One electron in NH₄¹⁰⁺, with neighbouring nuclei 1.2 bohr apart

Nuclei of charges 7, 1, 1, 1 and 1 are fixed at the apex and then round the base of a square pyramid with all edges 1.2 bohr. In atomic units and in the continuum, an electron has h = −∇²/2 − Σ Zₖ/rₖ. Bound its lowest level E.

Final and intermediate bounds are rounded outwards (lower ones down, upper ones up), with their coefficients rounded in the safe direction and distances between nuclei down. Gaps come from the printed bounds.

1. The united atom. With kinetic shares 7/11, 1/11, 1/11, 1/11, 1/11, h is an average of atoms of charge 11, so E ≥ −11²/2 = −60.5.

2. A ball around each nucleus. For any vector field F, −∇² ≥ div F − F². Take F outward, of size Z(1 − x²) with x = r/a, in disjoint balls of radius a, and zero outside. In a ball that leaves the potential −W, with W ≤ Z²(1 − x²)²/2 + 2Zx/a + Σ Zₖ/(dₖ − ax), summed over the other nuclei at distances dₖ. That sum is convex, so it lies below its chord. The resulting quartic is convex for x ≥ 0.6, and below that x² − x⁴/2 ≥ 0.82x². Outside the balls the attraction is harmonic, so it peaks on a surface, where it's below W. Hence E ≥ −max W.
Nucleus 1, a = 0.78: the chord runs from 4/1.2 ≤ 3.334 to 4/0.42 ≤ 9.524, so
W ≤ 27.834 + 24.14x − 49x² + 49x⁴/2 ≤ max(27.834 + 24.14²/(4·40.18), 27.474) ≤ 31.46.
Nuclei 2, 3, 4 and 5, a = 0.42: the chord runs from 9/1.2 + 1/1.697 ≤ 8.090 to 9/0.78 + 1/1.277 ≤ 12.33, so
W ≤ 8.59 + 9.002x − x² + x⁴/2 ≤ max(8.59 + 0.6·9.002 − 0.36·0.82, 17.092) ≤ 17.10.
So E ≥ −31.46.

3. A trial state. Put e^(−s) at nucleus 1, with s = 7r. Its kinetic energy is (1/2)·7², and its potential is 7·v(s), with v = 1/s − (1/s + 1)e^(−2s).
Charge 7 at the centre: v = 1.
Charge 4 at distance 1.2: s = 8.4 and v ≥ 0.11904.
So E ≤ (1/2)·7² − 7·(7 + 4·0.11904) ≤ −27.83.

Result: −31.46 ≤ E ≤ −27.83. Relative to the trial state's total binding, 27.83, the gaps are 117% (united atom) and 13.0% (balls). The nuclei repel by 32/1.2 + 2/(1.2√2) ≥ 27.84, so the total is at least −3.62, above the −49/2 of separated nuclei.

Second case. Nuclei of charges 7, 1, 1, 1 and 1 are fixed at the apex and then round the base of a square pyramid with all edges 1.65 bohr.

1. The united atom. As in the last case.

2. A ball around each nucleus.
Nucleus 1, a = 1.0725: the chord runs from 4/1.65 ≤ 2.425 to 4/0.5775 ≤ 6.927, so
W ≤ 26.925 + 17.56x − 49x² + 49x⁴/2 ≤ max(26.925 + 17.56²/(4·40.18), 19.985) ≤ 28.85.
Nuclei 2, 3, 4 and 5, a = 0.5775: the chord runs from 9/1.65 + 1/2.333 ≤ 5.884 to 9/1.0725 + 1/1.7555 ≤ 8.962, so
W ≤ 6.384 + 6.542x − x² + x⁴/2 ≤ max(6.384 + 0.6·6.542 − 0.36·0.82, 12.426) ≤ 12.43.
So E ≥ −28.85.

3. A trial state. Put e^(−s) at nucleus 1, with s = 7r. Its kinetic energy is (1/2)·7², and its potential is 7·v(s), with v = 1/s − (1/s + 1)e^(−2s).
Charge 7 at the centre: v = 1.
Charge 4 at distance 1.65: s = 11.55 and v ≥ 0.086580.
So E ≤ (1/2)·7² − 7·(7 + 4·0.086580) ≤ −26.92.

Result: −28.85 ≤ E ≤ −26.92. Relative to the trial state's total binding, 26.92, the gaps are 125% (united atom) and 7.2% (balls). The nuclei repel by 32/1.65 + 2/(1.65√2) ≥ 20.25, so the total is at least −8.6, above the −49/2 of separated nuclei.

Third case. Nuclei of charges 7, 1, 1, 1 and 1 are fixed at the apex and then round the base of a square pyramid with all edges 2 bohr.

1. The united atom. As in the last case.

2. A ball around each nucleus.
Nucleus 1, a = 1.3: the chord runs from 4/2 = 2 to 4/0.7 ≤ 5.715, so
W ≤ 26.5 + 14.49x − 49x² + 49x⁴/2 ≤ max(26.5 + 14.49²/(4·40.18), 16.49) ≤ 27.81.
Nuclei 2, 3, 4 and 5, a = 0.7: the chord runs from 9/2 + 1/2.828 ≤ 4.854 to 9/1.3 + 1/2.128 ≤ 7.394, so
W ≤ 5.354 + 5.398x − x² + x⁴/2 ≤ max(5.354 + 0.6·5.398 − 0.36·0.82, 10.252) ≤ 10.26.
So E ≥ −27.81.

3. A trial state. Put e^(−s) at nucleus 1, with s = 7r. Its kinetic energy is (1/2)·7², and its potential is 7·v(s), with v = 1/s − (1/s + 1)e^(−2s).
Charge 7 at the centre: v = 1.
Charge 4 at distance 2: s = 14 and v ≥ 0.071428.
So E ≤ (1/2)·7² − 7·(7 + 4·0.071428) ≤ −26.49.

Result: −27.81 ≤ E ≤ −26.49. Relative to the trial state's total binding, 26.49, the gaps are 128% (united atom) and 5.0% (balls). The nuclei repel by 32/2 + 2/(2√2) ≥ 16.70, so the total is at least −11.11, above the −49/2 of separated nuclei.